The best order of 7 unequal inverse-square repellers on a ring

7 classical particles move on a circle of radius 1: 5 of kind A (charge q = 2), 1 of kind B (charge q = 3) and 1 of kind C (charge q = 9). A pair at chord distance r adds qq′/r². Find the order in the ground state, and enclose its energy E₀.

Bounds, including the cost of other orders, are rounded outwards (lower ones down, upper ones up), and the closest rival's energy down and its slack up. Percentages come from the printed bounds.

Clusters first. Each pair is best off diametrically opposite, which gives AA 10 × 1, AB 5 × 1.5, AC 5 × 4.5, BC 1 × 6.75. So E₀ ≥ 46.75. The sum of a triple's three such pair energies has the minimum (certified as below) AAA 4.000 (×10), AAB 5.303 (×10), AAC 12.541 (×10), ABC 16.113 (×5). Each pair lies in 5 triples, and dividing the total by 5 gives E₀ ≥ 59.80. The 35 clusters of 4, divided by 10, give 72.74. The 21 clusters of 5, divided by 10, give 85.77.

In a fixed cyclic order a pair's angle θ stays between 0 and 2π, and with r = 2 sin(θ/2) its energy has a second derivative of at least (1/8)qq′. Under shifts δ with Σqδ = 0, the pairs' Taylor terms ½ × (1/8)qq′(δ − δ′)² add up to (11/8)Σqδ², as Σq = 22. So trial angles with net torques G (per radian) bound their whole order by E ≥ E_trial − Σ (2/11)G²/q. Take AAABAAC at 0, 43.1, 85.5, 132.9, 180.6, 224, 292 degrees. For each later particle, a row gives the distance, the pair energy and the torque on that particle, each calculated from the angles.
A₁ | 0.735, 7.41186, 18.768 | 1.358, 2.17028, 2.348 | 1.833, 1.78495, 0.778 | 2, 1.00003, −0.005 | 1.854, 1.16324, −0.47 | 1.118, 14.39094, −21.335
A₂ | 0.723, 7.64688, 19.715 | 1.412, 3.01051, 3.021 | 1.864, 1.15123, 0.448 | 2, 1.00006, −0.008 | 1.649, 6.61766, −4.54
A₃ | 0.804, 9.28436, 21.15 | 1.476, 1.83673, 1.68 | 1.87, 1.14354, 0.433 | 1.947, 4.7495, −1.118
B₄ | 0.809, 9.17466, 20.753 | 1.428, 2.94349, 2.888 | 1.967, 6.97961, 1.287
A₅ | 0.739, 7.31461, 18.381 | 1.652, 6.594, 4.498
A₆ | 1.118, 14.39094, 21.335
particle | G | slack
A₁ | −0.084 | 0.00064
A₂ | 0.132 | 0.0016
A₃ | −0.082 | 0.00061
B₄ | 0.021 | 2.7×10⁻⁵
A₅ | −0.003 | 8.2×10⁻⁷
A₆ | −0.111 | 0.0011
C₇ | 0.127 | 0.00033
The rows' pair energies sum to 27.9213 + 19.42634 + 17.01413 + 19.09776 + 13.90861 + 14.39094. The minimum for AAABAAC is therefore in [111.7547, 111.7591].

trial for AAABAAC | lower | upper | gap/E₀
equal spacing | −148 | 122 | 242%
equilibrium rounded to 5° | 94 | 113 | 17%
equilibrium rounded to 1° | 111.45 | 111.77 | 0.29%
equilibrium rounded to 0.1° | 111.7547 | 111.7591 | 0.0039%
Measured from the final upper bound, the cluster bounds leave 58%, 46%, 35% and 23%.

The closest rival, AAAABAC, taken at 0, 43.1, 85.2, 127.3, 174.8, 223.6, 292.1, has the torques 0.068, −0.084, 0.034, −0.023, −0.08, 0.092, −0.008, so it can't go below its energy less its slack, 111.889 − 0.003 = 111.886. Certifying all 3 orders (up to rotation and reflection) at their equilibria, in interval arithmetic, took under 0.01 s.
rank | order | spacings, each to the nearest degree | E, at least
1 | AAABAAC | 43, 42, 47, 48, 43, 68, 68 | 111.7589
2 | AAAABAC | 43, 42, 42, 47, 49, 68, 68 | 111.889
3 | AAAAABC | 43, 42, 42, 42, 48, 75, 68 | 112.408
The first equilibrium's energy is at most 111.7590. So 111.7589 ≤ E₀ ≤ 111.7590, and the ground state is AAABAAC. Any inequivalent order costs at least 0.13 more, about 0.12% of E₀.